An electron and a repulsive charge in a slit ball: local-energy bounds

In effective atomic units, H = −½∇² + 1/r acts in the 3D continuum region r < 5, 0 < φ < 2π, with ψ = 0 at r = 5 and ψ = 0 on the flat part of the boundary. The wave function is regular at r = 0. Bound E, the lowest level with the angular factor (sin θ)^(1/2) sin(φ/2), from both sides. Levels are counted within that sector.

Bounds, including intermediate ones, are rounded outwards (lower ones down, upper ones up). Gaps and shortfalls come from the printed numbers.

Since 1/r ≥ 0.2, and the lowest level without it is at least 0.2936, E ≥ 0.4936.

The angular factor is an eigenfunction of the angular Laplacian with eigenvalue −3/4. Put r = 5x and write the radial function as r^(1/2) f(x). On 0 < x < 1,
  Hf = [−x f″ − 3f′ + 10f]/(50x).
The boundary condition is f(1) = 0. If f > 0 inside, E lies between the extremes of the local energy e = Hf/f (Barta). For e to stay finite, f needs f′(0) = (10/3)f(0) (the cusp) and f″(1) = −3f′(1).

For f = a₀ + a₁x + a₂x² + a₃x³ that means 10a₀ − 3a₁ = 0, a₀ + a₁ + a₂ + a₃ = 0 and 3a₁ + 8a₂ + 15a₃ = 0, so f = 21 + 70x − 165x² + 74x³ = (1 − x)(21 + 91x − 74x²). Then e = (202 − 74x)/(105 + 455x − 370x²), which is least near x = 0.78 and greatest at x = 0, so 0.61 ≤ E ≤ 202/105.

Degree 6 allows:
  f = (1 − x)(3 + 13x + 13x² − 7x³ − 27x⁴ + 15x⁵) = 3 + 10x − 20x³ − 20x⁴ + 42x⁵ − 15x⁶,
  f′ = 10 − 60x² − 80x³ + 210x⁴ − 90x⁵,
  f″ = −120x − 240x² + 840x³ − 450x⁴,
  50x·Hf = 100x + 300x² + 280x³ − 1670x⁴ + 1140x⁵ − 150x⁶,
  e = (10 + 40x + 68x² − 99x³ + 15x⁴)/(15 + 65x + 65x² − 35x³ − 135x⁴ + 75x⁵).
Expand both polynomials in x^j(1 − x)^(5 − j):
j | numerator | denominator | ratio
0 | 10 | 15 | 0.6667
1 | 90 | 140 | 0.6429
2 | 328 | 475 | 0.6905
3 | 445 | 700 | 0.6357
4 | 231 | 325 | 0.7108
5 | 34 | 50 | 0.6800
The denominators are positive, so f has no other zero and e is a weighted mean of the ratios. Rows 3 and 4 prove 0.6357 ≤ E ≤ 0.7108. Subdivision sharpens that to 0.6596 ≤ E ≤ 0.6878, with e least near x = 0.09.

Degree 9 does better:
  f = (1 − x)(18 + 78x + 77x² − 57x³ − 111x⁴ − 17x⁵ + 110x⁶ − 41x⁷ + x⁸) = 18 + 60x − x² − 134x³ − 54x⁴ + 94x⁵ + 127x⁶ − 151x⁷ + 42x⁸ − x⁹,
  f′ = 60 − 2x − 402x² − 216x³ + 470x⁴ + 762x⁵ − 1057x⁶ + 336x⁷ − 9x⁸,
  f″ = −2 − 804x − 648x² + 1880x³ + 3810x⁴ − 6342x⁵ + 2352x⁶ − 72x⁷,
  50x·Hf = 608x + 2000x² − 44x³ − 3830x⁴ − 5156x⁵ + 10783x⁶ − 4870x⁷ + 519x⁸ − 10x⁹,
  e = (608 + 2608x + 2564x² − 1266x³ − 6422x⁴ + 4361x⁵ − 509x⁶ + 10x⁷)/(900 + 3900x + 3850x² − 2850x³ − 5550x⁴ − 850x⁵ + 5500x⁶ − 2050x⁷ + 50x⁸).
Expand both polynomials in x^j(1 − x)^(8 − j):
j | numerator | denominator | ratio
0 | 608 | 900 | 0.67556
1 | 7472 | 11100 | 0.67315
2 | 37844 | 56350 | 0.67159
3 | 102934 | 152550 | 0.67476
4 | 159548 | 237450 | 0.67192
5 | 142621 | 212350 | 0.67163
6 | 71634 | 106000 | 0.67579
7 | 18561 | 27550 | 0.67372
8 | 1954 | 2900 | 0.67379
Rows 2 and 6, rounded outwards, prove 0.67158 ≤ E ≤ 0.67580. Subdivision sharpens that to 0.67291 ≤ E ≤ 0.67556, with e least near x = 0.42.

The next level in the sector is Δ ≈ 0.810 higher. Polynomials fitted to flatten e about a numerical solution's energy, checked exactly, give:
degree | lower | upper | gap/Δ | seconds
5 | 0.60 | 0.76 | 0.20 | 0.009
7 | 0.6707 | 0.6764 | 0.0070 | 0.01
9 | 0.67328 | 0.67344 | 2.0e-4 | 0.01
11 | 0.6733562 | 0.6733589 | 3.3e-6 | 0.02
14 | 0.67335753645 | 0.67335753724 | 9.8e-10 | 0.02

At E ≈ 0.67336 the eigenfunction's series begins 1 + 3.33x − 0.0418x² − 7.51x³ − 3.07x⁴ + 6.35x⁵, and f/18 begins 1 + 3.33x − 0.0556x² − 7.44x³ − 3x⁴ + 5.22x⁵. The printed f of degree 9 has ⟨r⟩ ≈ 3.052, against 3.052 for the eigenfunction (both uncertified). Its bounds are 0.0033 Δ apart, while its mean energy is only 2.1e-7 Δ above E (from unrounded values). The comparison bound falls short of the best upper bound by 0.22 Δ (potential's minimum).

The sector's lowest level of H + gr² is concave in g, with slope ⟨r²⟩. Local-energy bounds put it above 0.683237 at g = 0.001, above 0.663427 at g = −0.001 and below 0.673358 at g = 0. The two chords give 9.879 ≤ ⟨r²⟩ ≤ 9.931.